Quenched free energy of a disordered directed polymer on three lanes

A directed path runs along three lanes, and at each step stays, with weight x, or moves to an adjacent lane. It then gains the weight u, v or w of the lane it is in. Steps are independently of type A with x = 2, B with x = 1 or C with x = 4, with probabilities 1/2, 1/4 and 1/4, and u = 1, v = 2 and w = 2 throughout. Bound γ = lim ⟨ln Z⟩/N = −βf per step.

Bounds are rounded outwards (lower ones down, upper ones up), as are the least and greatest ratios below. Gaps come from the printed numbers.

The state is the lane. From the old state (row) to the new (column), the transfer matrices are A = [2 2 0; 1 4 2; 0 2 4], B = [1 2 0; 1 2 2; 0 2 2] and C = [4 2 0; 1 8 2; 0 2 8].

By Jensen, averaging Z itself bounds γ from above: (1/2)A + (1/4)B + (1/4)C = [9 8 0; 4 18 8; 0 8 18]/4 has the characteristic polynomial 16λ³ − 180λ² + 552λ − 441 and top eigenvalue 6.7353, so γ ≤ 1.9074. Multiplying each type's matrix by some c > 0 only adds ⟨ln c⟩ to γ, but can improve this annealed bound (Morita). Annealing shifts the types' frequencies to 0.4639, 0.1596 and 0.3765, and c = (5, 7, 3) counters that. It gives [39 40 0; 20 78 40; 0 40 78]/4, with eigenvalue 30.7604, and subtracting (1/2) ln 5 + (1/4) ln 7 + (1/4) ln 3 leaves γ ≤ 1.8604. Such weights on runs of 2 and 3 steps give 1.860251 and 1.860251. From below, ln Z is convex in the entries' logarithms, so each entry may be replaced by its geometric mean: [2 2 0; 1 4 2; 0 2 4] has eigenvalue 6.2491, and γ ≥ 1.8324.

End the product of matrices with the column e = (1, 2, 2), which doesn't change γ. A step M after the k steps W multiplies Z by a weighted mean of the ratios of WMe's components to We's, whatever came earlier. So the mean logarithms of the least and greatest ratio bound γ.
k = 0: Ae = (6, 13, 12): 6 to 13/2; Be = (5, 9, 8): 4 to 5; Ce = (8, 21, 20): 8 to 21/2. So (1/2) ln 6 + (1/4) ln 4 + (1/4) ln 8 ≤ γ ≤ (1/2) ln(13/2) + (1/4) ln 5 + (1/4) ln(21/2), or 1.762 ≤ γ ≤ 1.927.
k = 1: AAe = (38, 82, 74): 37/6 to 19/3; ABe = (28, 57, 50): 25/6 to 14/3; ACe = (58, 132, 122): 29/3 to 61/6; BAe = (32, 56, 50): 56/9 to 32/5; BBe = (23, 39, 34): 17/4 to 23/5; BCe = (50, 90, 82): 10 to 41/4; CAe = (50, 134, 122): 61/10 to 134/21; CBe = (38, 93, 82): 41/10 to 19/4; CCe = (74, 216, 202): 37/4 to 72/7. So 1.832 ≤ γ ≤ 1.892.
k = 2: AAAe = (240, 514, 460): 230/37 to 120/19; AABe = (170, 356, 314): 157/37 to 85/19; AACe = (380, 830, 752): 10 to 376/37; ABAe = (176, 356, 312): 156/25 to 44/7; ABBe = (124, 247, 214): 107/25 to 31/7; ABCe = (280, 574, 508): 10 to 254/25; ACAe = (368, 830, 756): 378/61 to 184/29; ACBe = (262, 574, 514): 257/61 to 131/29; ACCe = (580, 1342, 1240): 10 to 61/6; BAAe = (202, 350, 312): 156/25 to 101/16; BABe = (142, 242, 214): 107/25 to 71/16; BACe = (322, 566, 508): 161/16 to 254/25; BBAe = (144, 244, 212): 106/17 to 144/23; BBBe = (101, 169, 146): 73/17 to 101/23; BBCe = (230, 394, 344): 10 to 172/17; BCAe = (318, 562, 512): 256/41 to 159/25; BCBe = (224, 388, 350): 175/41 to 112/25; BCCe = (506, 910, 836): 91/9 to 418/41; CAAe = (316, 842, 756): 378/61 to 158/25; CABe = (226, 584, 514): 257/61 to 113/25; CACe = (496, 1358, 1240): 248/25 to 620/61; CBAe = (240, 580, 512): 580/93 to 120/19; CBBe = (170, 403, 350): 175/41 to 85/19; CBCe = (380, 934, 836): 10 to 418/41; CCAe = (468, 1366, 1244): 622/101 to 234/37; CCBe = (338, 946, 842): 421/101 to 169/37; CCCe = (728, 2206, 2048): 364/37 to 10.213. The unrounded ratios give 1.850 ≤ γ ≤ 1.876.

Gaps are relative to the plain annealed bound's excess over the last row's midpoint, 0.0471.
k | sequences | γ ≥ | γ ≤ | gap | time
2 | 27 | 1.850 | 1.876 | 55% | <0.01 s
3 | 81 | 1.856 | 1.868 | 25% | <0.01 s
4 | 243 | 1.8585 | 1.8637 | 11% | <0.01 s
5 | 729 | 1.8594 | 1.8618 | 5.1% | <0.01 s
6 | 2,187 | 1.8599 | 1.8610 | 2.3% | 0.02 s
7 | 6,561 | 1.86009 | 1.86057 | 1.0% | 0.04 s
8 | 19,683 | 1.86018 | 1.86040 | 0.47% | 0.1 s
10 | 177,147 | 1.860236 | 1.860279 | 0.091% | 1 s

The periodic chain ABCA = [128 464 352; 214 900 788; 164 776 728] grows at 1.8596 per step, below γ. Long pure stretches, with eigenvalues 6.2491, 4.3234 and 10.1687, give 1.8621, above γ.